A particle in a floor plan of 15 rectangles

· · A · ·
· B C D E
F G H I J
K · · L M
N O · · ·

The columns are 4, 2, 1, 1 and 4 wide, and the rows, from the top, 1, 2, 1, 2 and 1 high. Bound the lowest eigenvalue λ of the continuum −∇² in the lettered region, with ψ = 0 on its walls. Which shared edges matter most to the lower bound?

Bounds are rounded outwards (lower ones down, upper ones up). Gaps and losses come from the printed bounds.

Enlarging the region lowers λ, so the enclosing 12×7 box gives λ ≥ π²(1/144 + 1/49) ≥ 0.2699. Rounding it into a disc of the same area 53 also lowers it (Faber–Krahn), so λ ≥ 2.4048²π/53 ≥ 0.3427. Along a wall-to-wall chord of length ℓ, the kinetic energy is at least π²/ℓ² per unit probability. Summed over the axis-parallel chords through a point, 1/ℓ² is 1/144 + 1/25 = 169/3600 in I and J; 1/64 + 1/25 = 89/1600 in D and E; 1/144 + 1/16 = 5/72 in F and H; 1/64 + 1/16 = 5/64 in C; 1/25 + 1/25 = 2/25 in L and M; 1/36 + 1/16 = 13/144 in N; and no less in A, B, G, K and O. So λ ≥ 169π²/3600 ≥ 0.4633.

The inscribed 5×5 rectangle DEIJLM gives λ ≤ 2π²/25 ≤ 0.7896. A better trial state mixes the normalized ground states of two rectangles, each extended by zero: u₁ on DEIJLM (5×5, level 0.7896) and u₂ on BCDEGHIJ (8×3, level 1.251). Where they overlap, (∫uᵢuⱼ, ∫∇uᵢ·∇uⱼ) is (0.559, 0.307) for u₁u₂. These are rounded to the safe side, and ψ = 5u₁ + u₂ has ∫ψ² ≥ 31.59 and ∫|∇ψ|² ≤ 24.061, so λ ≤ 0.7617.

Hersch's method gives each shared edge its own number p, and adds p∫ψ² over that edge to the energy on one side and −p∫ψ² on the other, which changes nothing in total. Each rectangle then separates into intervals with these Robin coefficients at their ends (∞ at walls), and λ is at least the lowest rectangle's level. The table gives each interval's two coefficients and its ground state, with rounded constants and coordinates measured within the rectangle, and adds up the exact levels, each rounded down.

rectangle | x ends: ground state | y ends: ground state | level ≥
A | (∞, ∞): sin(πx) | (−3.04, ∞): sinh(3.03(1−y)) | 9.869 − 9.155 = 0.714
B | (∞, −0.73): sinh(0.615x) | (0.59, ∞): sin(1.04(2−y)) | −0.379 + 1.087 = 0.708
C | (0.73, −0.38): sin(0.255x + 0.34) | (0.24, 3.04): sin(0.802(2−y) + 0.26) | 0.064 + 0.642 = 0.706
D | (0.38, −0.26): sin(0.143x + 0.36) | (0.06, ∞): sin(0.822(2−y)) | 0.020 + 0.675 = 0.695
E | (0.26, ∞): sin(0.510(4−x)) | (−0.17, ∞): sin(0.659(2−y)) | 0.260 + 0.434 = 0.694
F | (∞, −1.49): sinh(1.49x) | (0.24, ∞): sin(1.71(1−y)) | −2.221 + 2.924 = 0.703
G | (1.49, −0.69): sinh(0.651x + 0.47) | (∞, −0.59): sin(1.06y) | −0.425 + 1.133 = 0.708
H | (0.69, −1.07): cosh(1.13x + 0.71) | (∞, −0.24): sin(1.40y) | −1.267 + 1.963 = 0.696
I | (1.07, −0.4): sin(0.444x + 0.39) | (0.72, −0.06): cos(0.709y − 0.79) | 0.197 + 0.502 = 0.699
J | (0.4, ∞): sin(0.550(4−x)) | (0.24, 0.17): cos(0.629y − 0.36) | 0.302 + 0.395 = 0.697
K | (∞, ∞): sin(πx/4) | (0.94, −0.24): sin(0.290y + 0.30) | 0.616 + 0.084 = 0.700
L | (∞, −0.62): sin(1.03x) | (∞, −0.72): sinh(0.600y) | 1.057 − 0.361 = 0.696
M | (0.62, ∞): sin(0.594(4−x)) | (∞, −0.24): sin(0.593y) | 0.353 + 0.351 = 0.704
N | (∞, 3.02): sin(0.726x) | (∞, −0.94): sin(0.422y) | 0.527 + 0.177 = 0.704
O | (−3.02, ∞): sinh(3.02(2−x)) | (∞, ∞): sin(πy) | −9.121 + 9.869 = 0.748

Hence λ ≥ 0.694, set by E. Subdividing tightens this. Each row below uses the optimal p on its grid for the lower bound, and Rayleigh–Ritz with piecewise biquadratic functions for the upper one. Graded parts grow as 1:3:5:… from both ends.

parts per side | numbers p | functions | lower | upper | gap/upper | time
1 | 18 | 37 | 0.699 | 0.722 | 3.2% | 5 ms
2 equal | 96 | 193 | 0.7066 | 0.7166 | 1.4% | 20 ms
4 equal | 432 | 865 | 0.7112 | 0.7155 | 0.60% | 40 ms
8 equal | 1824 | 3649 | 0.7134 | 0.7152 | 0.25% | 0.1 s
8 graded | 1824 | 3649 | 0.71408 | 0.71504 | 0.13% | 0.1 s
16 graded | 7488 | 14977 | 0.71473 | 0.71501 | 0.039% | 0.6 s

The certificate's 0.694 closes 92% of the gap between the chords' 0.4633 and the upper bound 0.71501.

The undivided rectangles give 0.6991 with optimal p. Here one edge at a time is held at p = 0, a plain Neumann cut, and the others are re-optimized.

edge | size of its best p | λ ≥ | loss
J–M | 0.24 | 0.6107 | 0.0884
E–J | 0.17 | 0.6444 | 0.0547
L–M | 0.62 | 0.6605 | 0.0386
H–I | 1.07 | 0.6659 | 0.0332
I–J | 0.40 | 0.6698 | 0.0293
I–L | 0.72 | 0.6737 | 0.0254
A–C | 3.04 | 0.6750 | 0.0241
B–C | 0.74 | 0.6790 | 0.0201
C–D | 0.39 | 0.6824 | 0.0167
D–E | 0.26 | 0.6825 | 0.0166
B–G | 0.59 | 0.6952 | 0.0039
G–H | 0.69 | 0.6971 | 0.0020
C–H | 0.24 | 0.6972 | 0.0019
F–G | 1.49 | 0.6987 | 0.0004

No other edge costs more than the last row. The largest p, 3.04 at A–C, isn't the most needed: its two rectangles hold 2.3% of the best trial state, and those of J–M hold 56%.